Proving the ground-state spin of a six-site cluster with eight bonds as a site energy varies

The six sites have one orbital each, and the eight bonds are 1–2–3–4–5, 1–6, 2–4, 2–5 and 2–6. The Hamiltonian is H = −t Σ hᵢⱼ + U Σ nᵢ↑nᵢ↓, where hᵢⱼ = Σσ (c†ᵢσ cⱼσ + h.c.) hops along a bond. Here t = 1 and U = 4, so energies are in units of t.

Let H(λ) be this Hamiltonian with the energy of sites 3 and 5 raised by λ. E(S) is the finite model's lowest energy with six electrons and total spin S. Which spin is lowest at each point of 1 ≤ λ ≤ 4?

Lower bounds are rounded down, intervals where the spin is proved are rounded inwards, and those that contain a crossing outwards. Percentages come from the printed intervals.

Values on a grid prove nothing in between, but each E is a minimum of functions linear in λ, and so is concave. It therefore lies above the chord through any two lower bounds, between their points, and below the straight line ⟨H(λ)⟩ of any one trial state, whose slope is that state's occupation of the shifted sites. The lower bounds below come from verified Cholesky factorizations (the numbers of multiplets are 175 for S = 0 and 189 for S = 1; 0.2 s in all), and the lines from the lowest state at each point, rounded upwards.

λ | E(0) ≥ | line above E(0) | E(1) ≥ | line above E(1) | other spins ≥
1 | −1.4986 | −3.341 + 1.8426λ | −1.4480 | −3.239 + 1.7911λ | −0.5048
1.6 | −0.4129 | −3.2538 + 1.7756λ | −0.3970 | −3.135 + 1.7114λ | 0.5898
1.8 | −0.0601 | −3.2142 + 1.7524λ | −0.0575 | −3.0877 + 1.6836λ | 0.9404
2 | 0.2880 | −3.1692 + 1.7287λ | 0.2764 | −3.0339 + 1.6552λ | 1.2833
3 | 1.9308 | −2.5659 + 1.499λ | 1.8598 | −2.6766 + 1.5122λ | 2.8851
3.4 | 2.5190 | −2.3868 + 1.4429λ | 2.4537 | −2.5021 + 1.4577λ | 3.4759
4 | 3.1721 | 0.7041 + 0.6171λ | 2.8898 | 0.5692 + 0.5802λ | 4.3159

The lines above E(1) from λ = 2 and 3 meet at λ ≈ 2.4986, at a height of 1.1018. The nearest rival chord, under E(0), is at 1.1071 there and clears both ends too, so S = 1 on that whole interval. Between λ = 1.8 and 2, the chord under E(1) minus the line −3.2142 + 1.7524λ above E(0) goes from 0.00238 to −0.0142, which gives S = 0 from 1.8 up to 1.828. Between λ = 2 and 1.8, the chord under E(0) minus the line −3.0339 + 1.6552λ above E(1) goes from 0.0115 to −0.00556, which gives S = 1 from 2 down to 1.866. The points were chosen one at a time, each near the middle of a long stretch that was still open. Using every interval's chords and the lines from its two ends, they decide this much:

point added | proved | share of the range left open
1 and 4 | S = 0 on (1, 1.12); S = 1 on (3.72, 4) | 87%
2 | S = 0 on (1, 1.42); S = 1 on (1.92, 2.05) and (3.68, 4) | 71%
3 | S = 0 on (1, 1.42); S = 1 on (1.92, 3.26) and (3.58, 4) | 27%
1.6 | S = 0 on (1, 1.77); S = 1 on (1.89, 3.26) and (3.58, 4) | 15%
3.4 | S = 0 on (1, 1.77); S = 1 on (1.89, 4) | 4.0%
1.8 | S = 0 on (1, 1.828); S = 1 on (1.851, 4) | 0.77%

The singlet and the triplet cross somewhere in 1.828 ≤ λ ≤ 1.851. At λ = 1.8 their lines' slopes are 1.7524 and 1.6836, so raising λ favours the triplet.